Band bottom of a tetragonal array of quantum dots with space group P4₂/n

A particle in the infinite continuum has H = −∇²/(4π²) + V. The cell is spanned by perpendicular vectors of lengths 1, 1 and 0.8. With centres in fractional coordinates, V = −20 in balls of radius 0.17 centred at (0, 0.2, 0.3), (0, 0.8, 0.7), (0.2, 1/2, 0.2), (0.3, 0, 0.2), (1/2, 0.3, 0.3), (1/2, 0.7, 0.7), (0.7, 0, 0.8) and (0.8, 1/2, 0.8); and V = 0 elsewhere. Bound its least energy E₀.

Bounds are rounded outwards (lower ones down, upper ones up), and each term in a sum's upper bound is rounded up. Percentage widths come from the printed numbers.

The balls fill f = 8×(4π/3)×0.17³/0.8 ≈ 0.205795 of the cell. So ⟨V⟩ ≈ −4.116, its variance is σ² ≈ 65.377, and −20 ≤ E₀ ≤ −4.11. Wave vectors are listed in the reciprocal basis, so exp(2πi G·r) is periodic for integers G = (h, j, l), and |G|² = h² + j² + 1.5625l². The ground state is periodic, and every wave but the constant has kinetic energy t = |G|² ≥ 1. Temple's bound fails, since 1 − 20 doesn't exceed ⟨V⟩. Capping all those t at 1 lowers H to 1 + V minus the projector on the constant. So E is a lower bound if 1 + V − E is positive, with harmonic mean at least 1. At E = −19.22 that mean is 1/(0.205795/0.22 + 0.794205/20.22) ≈ 1.026.

The Fourier coefficients are V(G) = V f F S, where F = 3(sin x − x cos x)/x³ at x = 2π|G| × radius, and S is the mean of exp(−2πi G·r) over the centres. Let w sum |V(G)|² over a set of equivalent G, so that by Parseval the w total σ². Among the first shells, it vanishes for (1, 0, 0), (0, 0, 1), (1, 1, 0), (2, 1, 0) and (1, 2, 0). Off the constant, H ≥ t − 20, so by the Schur complement any E below −19 with Σ w/(t − 20 − E) ≤ ⟨V⟩ − E is a lower bound. Try E = −19.83, with F and w calculated from unrounded values:

G | count | t | x | F | S | w | w/(t − 0.17) ≤
(1, 0, 1) | 8 | 2.5625 | 1.71 | 0.737 | −0.452 | 15.039 | 6.286
(1, 1, 1) | 8 | 3.5625 | 2.02 | 0.648 | −0.095 | 0.5194 | 0.154
(2, 0, 0) | 4 | 4 | 2.14 | 0.612 | 0.095 | 0.231 | 0.061

The remaining 49.588, or 76% of σ², has t ≥ 5.5625 and adds at most 9.196. The total, 15.697, is under ⟨V⟩ − E ≥ 15.714, so E₀ ≥ −19.83, which is worse than −19.22.

In real space, cut out a ball of radius 0.184 around each dot, with a free (Neumann) wall, which can only lower the energy. These don't overlap, and H ≥ 0 between them. At E = −16.85 the radial solution sin(qr)/r has q ≈ 11.15, no node, and u′/u ≈ −9.64 at r = 0.17. The outer solution, with decay rate 25.79 and no slope at the wall, has the lower value −9.65 there. Joined, they make a positive u with Hu ≥ Eu, so E₀ ≥ −16.85, which is better than −19.22.

Now keep all waves below t = Λ, and write [g] for a function's matrix in them. Schur's bound subtracts ([V²] − [V]²)/(Λ − 20 − E) from [V]. Capping the kinetic energy at Λ replaces [V] by [1/(Λ + V − E)]⁻¹ − Λ + E, since a positive g is at least [1/g]⁻¹. Either way, E is a lower bound if t plus that matrix has no eigenvalue below E.

waves | Λ | Ritz (upper) | Schur | capped | width/(⟨V⟩ − E₀) | time
1 | 1 | −4.11 | −22.55 | −19.22 | 148% | 4 ms
19 | 3.56 | −7.73 | −23.00 | −17.48 | 95% | 6 ms
47 | 6.25 | −10.71 | −21.68 | −16.36 | 55% | 10 ms
153 | 13 | −13.67 | −17.50 | −15.16 | 15% | 42 ms
395 | 24.25 | −14.25 | −15.07 | −14.75 | 4.9% | 0.3 s
1011 | 45 | −14.35 | −14.61 | −14.55 | 2.0% | 2.3 s

So −14.55 ≤ E₀ ≤ −14.35. The table's percentages take ⟨V⟩ − E₀ as 10.234. From 153 waves on, the width falls about as Λ^−1.6. The Ritz state has kinetic energy 4.2, and 93% of its weight in the balls, which fill 21%.

Second-order perturbation theory has Σw/t ≈ 5.869 + 0.146 + 0.058, plus at most 8.915. Its energy, in [−19.11, −10.18], isn't placed on either side of E₀ by these bounds.

At other strengths:

V scaled by | ⟨V⟩ | capped, one wave | E₀ from 395 waves
−1 | 4.12 | 0.19 | [0.959, 1.056]
0.25 | −1.03 | −4.25 | [−2.000, −1.930]
1 | −4.12 | −19.22 | [−14.75, −14.25]
4 | −16.46 | −79.21 | [−73.8, −72.3]